Tangent bounds for a 2D quantum dot with 9 spin-polarized electrons at coupling 1/4

In the 2D continuum and in oscillator units, 9 spin-polarized electrons have H = Σ (pᵢ² + rᵢ²)/2 + Σ 1/(4rᵢⱼ), with 36 pairs. Bound the lowest energy E.

Final and intermediate bounds are rounded outwards (lower ones down, upper ones up), with their coefficients rounded in the safe direction. Gaps come from the printed bounds.

1. No repulsion. The shells hold 1, 2, 3, 3, with 17 quanta in all, so E ≥ 17 + 9 = 26.

2. One tangent. 1/r is convex in r², so 1/r ≥ 3/(2d) − r²/(2d³) for any d > 0, which leaves a solvable oscillator. The sum of rᵢⱼ² is the particle number times the sum of squared distances from the centre of mass, so only the relative modes soften, to a frequency Ω. Here Ω² = 1 − 2.25/d³ and the constant is 13.5/d. Filling shells, the relative modes give at least 25Ω. At and near the optimized d:
d = 2.3: Ω = √(1 − 2.25/2.3³) ≥ 0.9028 and E ≥ 1 + 25·0.9028 + 13.5/2.3 ≥ 29.439
d = 2.6: Ω = √(1 − 2.25/2.6³) ≥ 0.9338 and E ≥ 1 + 25·0.9338 + 13.5/2.6 ≥ 29.537
d = 3.2: Ω = √(1 − 2.25/3.2³) ≥ 0.9650 and E ≥ 1 + 25·0.9650 + 13.5/3.2 ≥ 29.343

3. A determinant. Fill the unit oscillator's orbitals, labelled by right and left circular quanta: (0,0) (1,0) (0,1) (2,0) (1,1) (0,2) (3,0) (2,1) (0,3) for all spins parallel. The pair distribution follows from the form factors ⟨a|e^(ik·r)|b⟩, quoted without e^(−x/2), where x = k²/2. Each mode contributes the Laguerre polynomial Lₙ(y) on the diagonal, and the squared modulus (m!/n!)y^(n−m)[Lₘ^(n−m)(y)]² between m < n quanta, with y = x/2.
The diagonal form factors sum to 9 − 17x/2 + 15x²/8 − 5x³/48, whose square is 81 − 153x + 106x² − 135x³/4 + 1015x⁴/192 − 25x⁵/64 + 25x⁶/2304.
Exchange removes the sum of all squared moduli, 9 + 27x²/4 − 2x³ + 151x⁴/192 − 19x⁵/192 + 25x⁶/2304.
Halving the rest, Σ⟨e^(ik·rᵢⱼ)⟩ = (36 − 153x/2 + 397x²/8 − 127x³/8 + 9x⁴/4 − 7x⁵/48)e^(−x). By Fourier transformation, xʲe^(−x) adds to ⟨rˢ⟩ the Gaussian's value times (−s/2)(1 − s/2)…(j − 1 − s/2).
In Σ⟨1/rᵢⱼ⟩ the powers of x count as 1, 1/2, 3/4, 15/8, … times √(π/2), which gives (36 − 153/4 + 1191/32 − 1905/64 + 945/64 − 2205/512)·√(π/2) ≤ 19.630.
No particle can lose a quantum, so the centre of mass is in its ground state, and the relative motion has the oscillator energy 17 + 8 = 25, half of it kinetic.

4. The upper bound. Stretching only the relative coordinates by t gives ⟨H⟩ ≤ 1 + 25/(2t²) + 25t²/2 + 4.9075/t. At t = 1.05, E ≤ 30.793.

Result: 29.537 ≤ E ≤ 30.793. The gap is 26.2% of the trial energy's rise above step 1, 4.793. The trial state's pairs have an rms distance of 1.05·√(9·25/36) ≈ 2.63 and a mean 1/r of 0.519, where step 2's tangent at d = 2.6 credits them with 0.380.

The single tangent and the same determinant at other couplings, with gaps relative to the upper bound's rise above 26:
Coupling 0.05: 26.7173 ≤ 1 + 25·√(1 − 0.45/2.5³) + 2.7/2.5 ≤ E ≤ 1 + (25/2)(1.01² + 1/1.01²) + 0.9815/1.01 ≤ 26.9768, a gap of 26.6%
Coupling 0.15: 28.1371 ≤ 1 + 25·√(1 − 1.35/2.55³) + 8.1/2.55 ≤ E ≤ 1 + (25/2)(1.03² + 1/1.03²) + 2.9445/1.03 ≤ 28.9025, a gap of 26.4%
Coupling 0.375: 31.260 ≤ 1 + 25·√(1 − 3.375/2.6³) + 20.25/2.6 ≤ E ≤ 1 + (25/2)(1.07² + 1/1.07²) + 7.36125/1.07 ≤ 33.109, a gap of 26.0%
Coupling 0.625: 34.627 ≤ 1 + 25·√(1 − 5.625/2.7³) + 33.75/2.7 ≤ E ≤ 1 + (25/2)(1.12² + 1/1.12²) + 12.26875/1.12 ≤ 37.600, a gap of 25.6%
Coupling 1.25: 42.625 ≤ 1 + 25·√(1 − 11.25/2.9³) + 67.5/2.9 ≤ E ≤ 1 + (25/2)(1.22² + 1/1.22²) + 24.5375/1.22 ≤ 48.116, a gap of 24.8%

Second case. 9 spin-polarized electrons have H = Σ (pᵢ² + rᵢ²)/2 + Σ 2/rᵢⱼ, with 36 pairs.

1. No repulsion. As in the last case.

2. One tangent. Here Ω² = 1 − 18/d³ and the constant is 108/d. Filling shells, the relative modes give at least 25Ω. At and near the optimized d:
d = 2.8: Ω = √(1 − 18/2.8³) ≥ 0.4242 and E ≥ 1 + 25·0.4242 + 108/2.8 ≥ 50.17
d = 3.1: Ω = √(1 − 18/3.1³) ≥ 0.6291 and E ≥ 1 + 25·0.6291 + 108/3.1 ≥ 51.56
d = 3.9: Ω = √(1 − 18/3.9³) ≥ 0.8345 and E ≥ 1 + 25·0.8345 + 108/3.9 ≥ 49.55

3. A determinant. As in the last case.

4. The upper bound. Stretching only the relative coordinates by t gives ⟨H⟩ ≤ 1 + 25/(2t²) + 25t²/2 + 39.26/t. At t = 1.32, E ≤ 59.70.

Result: 51.56 ≤ E ≤ 59.70. The gap is 24.2% of the trial energy's rise above step 1, 33.7. The trial state's pairs have an rms distance of 1.32·√(9·25/36) ≈ 3.30 and a mean 1/r of 0.413, where step 2's tangent at d = 3.1 credits them with 0.301.

The single tangent and the same determinant at other couplings, with gaps relative to the upper bound's rise above 26:
Coupling 0.4: 31.603 ≤ 1 + 25·√(1 − 3.6/2.64³) + 21.6/2.64 ≤ E ≤ 1 + (25/2)(1.08² + 1/1.08²) + 7.852/1.08 ≤ 33.568, a gap of 26.0%
Coupling 1.2: 42.005 ≤ 1 + 25·√(1 − 10.8/2.9³) + 64.8/2.9 ≤ E ≤ 1 + (25/2)(1.2² + 1/1.2²) + 23.556/1.2 ≤ 47.311, a gap of 24.9%
Coupling 3: 62.63 ≤ 1 + 25·√(1 − 27/3.4³) + 162/3.4 ≤ E ≤ 1 + (25/2)(1.45² + 1/1.45²) + 58.89/1.45 ≤ 73.85, a gap of 23.4%
Coupling 5: 82.65 ≤ 1 + 25·√(1 − 45/3.8³) + 270/3.8 ≤ E ≤ 1 + (25/2)(1.65² + 1/1.65²) + 98.15/1.65 ≤ 99.11, a gap of 22.5%
Coupling 10: 125.25 ≤ 1 + 25·√(1 − 90/4.6³) + 540/4.6 ≤ E ≤ 1 + (25/2)(2² + 1/2²) + 196.3/2 ≤ 152.28, a gap of 21.4%